The first gap of a non-separable three-dimensional optical lattice, without searching the zone

An atom in the infinite continuum has H = −(∂x² + 1.5∂y² + ∂z²) + V, of period 2π in each coordinate, with

V = −1.5 C₁ − 1.5 C₂ − 1.5 C₃ − C₄ + 2 C₅ − 1.5 C₆
C₁ = cos x
C₂ = cos y
C₃ = cos z
C₄ = cos y cos z
C₅ = cos 2x cos y
C₆ = cos x cos y cos z

All quantities are dimensionless, and Eₙ(k) is the nth Bloch level. Bound Δ = min E₂(k) − max E₁(k).

Bounds are rounded outwards (lower ones down, upper ones up). Percentages and bounds on Δ come from the printed numbers.

First compare with separable potentials. For factors in [−1, 1], a product falls short of 1 by at most the sum of their shortfalls, and is at most the mean of their squares. Both bounds are exact at the origin:

−1 + cos y + cos z ≤ C₄ ≤ 1/2 + (1/4) cos 2y + (1/4) cos 2z
−1 + cos 2x + cos y ≤ C₅ ≤ 1/2 + (1/4) cos 4x + (1/4) cos 2y
−2 + cos x + cos y + cos z ≤ C₆ ≤ 1/2 + (1/6) cos 2x + (1/6) cos 2y + (1/6) cos 2z
V ≥ V₋ = −3.25 − 1.5 cos x + 1.75 cos 2x + 0.5 cos y − 0.5 cos 2y − 1.5 cos z − 0.5 cos 2z
V ≤ V₊ = 5 − 3 cos x + 0.5 cos 4x − 4 cos y + 0.5 cos 2y − 4 cos z

Their bands are sums of one-dimensional bands, whose edges are periodic or antiperiodic levels. Leaving out the constants:

axis | V₋: band 1 starts above | V₋: band 2 starts above | V₊: band 1 ends below
x | −0.661 | −0.153 | −1.833
y | −0.121 | 0.617 | −2.188
z | −0.866 | 0.777 | −2.651

So E₁ ≤ 5 − 1.833 − 2.188 − 2.651 = −1.672 and, exciting along x, E₂ ≥ −3.25 − 0.153 − 0.121 − 0.866 = −4.39. These bounds overlap, so they don't decide whether there is a gap.

Next put walls at x, y, z = ±π. Every Bloch state is allowed by free (Neumann) walls, and every state within hard (Dirichlet) walls obeys any Bloch condition. So at all k, E₂ is at least the second free level N₂, and E₁ at most the first hard level D₁. The box's states separate by parity. Term by term V ≥ −(1.5×1 + 1.5×1 + 1.5×1 + 1×1 + 2×1 + 1.5×1) = −9, and subdividing the cell proves V ≥ v = −6.57.

The factor cosⁿ(x/2) vanishes on the walls, and has ⟨−∂x²⟩ = n²/(8n − 4) and ⟨cos hx⟩ = n!²/[(n − h)!(n + h)!]. The product with n = 2, 3 and 4 has kinetic energy 1/3 + 27/40 + 4/7, and ⟨C₁⟩ = 2/3, ⟨C₂⟩ = 3/4, ⟨C₃⟩ = 4/5, ⟨C₄⟩ = 3/5, ⟨C₅⟩ = 1/8 and ⟨C₆⟩ = 2/5. So D₁ ≤ −2.695.

N₂ is the least of the second all-even free level and the other parities' lowest ones.

In large bases of sines and cosines, Ritz's method and a Schur complement, with V ≥ −6.57 on the omitted functions, give:

walls | first function | its energy | lowest level | second level
free | 1 | 0 | [−2.818, −2.817] | [−0.146, −0.145]
free | sin(z/2) | 1 | [−0.816, −0.815] | –
free | sin(y/2) | 1.125 | [−0.577, −0.576] | –
free | sin(x/2) | 1 | [−1.91012, −1.91010] | –
free | sin(y/2) sin(z/2) | 1.875 | [0.333, 0.334] | –
free | sin(x/2) sin(z/2) | 2 | [−0.041, −0.040] | –
free | sin(x/2) sin(y/2) | 2.125 | [0.686, 0.687] | –
free | sin(x/2) sin(y/2) sin(z/2) | 3.0625 | [2.100, 2.101] | –
hard | cos(x/2) cos(y/2) cos(z/2) | −1.8125 | [−2.79344, −2.79343] | –

So N₂ ≥ −1.91012, from the sin(x/2) level, D₁ ≤ −2.79343, and Δ ≥ 0.88331. Conversely, E₂ ≤ −1.91010 at k = (1/2, 0, 0) and E₁ ≥ −2.79344 at (1/2, 1/2, 1/2), so Δ ≤ 0.88334. Reflected in the walls, a box's states are Bloch states, and here the walls lose nothing within the precision. Smaller bases, with at least one function for each level, fall short of that upper bound on Δ as follows.

kinetic energy up to | free functions | N₂ ≥ | D₁ ≤ | Δ ≥ | relative shortfall | time
1 | 10 | −5.58 | −1.81 | −3.77 | 527% | 32 ms
2.5 | 28 | −4.62 | −1.81 | −2.81 | 418% | 0.1 s
5 | 65 | −2.37 | −2.59 | 0.22 | 75% | 35 ms
10 | 158 | −1.930 | −2.779 | 0.849 | 3.9% | 43 ms
20 | 400 | −1.91024 | −2.79302 | 0.88278 | 0.063% | 73 ms
40 | 1050 | −1.91012 | −2.79342 | 0.88330 | 0.0045% | 0.2 s

Moving one pair of walls to 0 and 2π gives N₂ ≥ −2.808 and D₁ ≤ −1.9 for x; N₂ ≥ −2.806 and D₁ ≤ −0.532 for y; N₂ ≥ −2.816 and D₁ ≤ −0.743 for z. Each of these fails to separate the bands.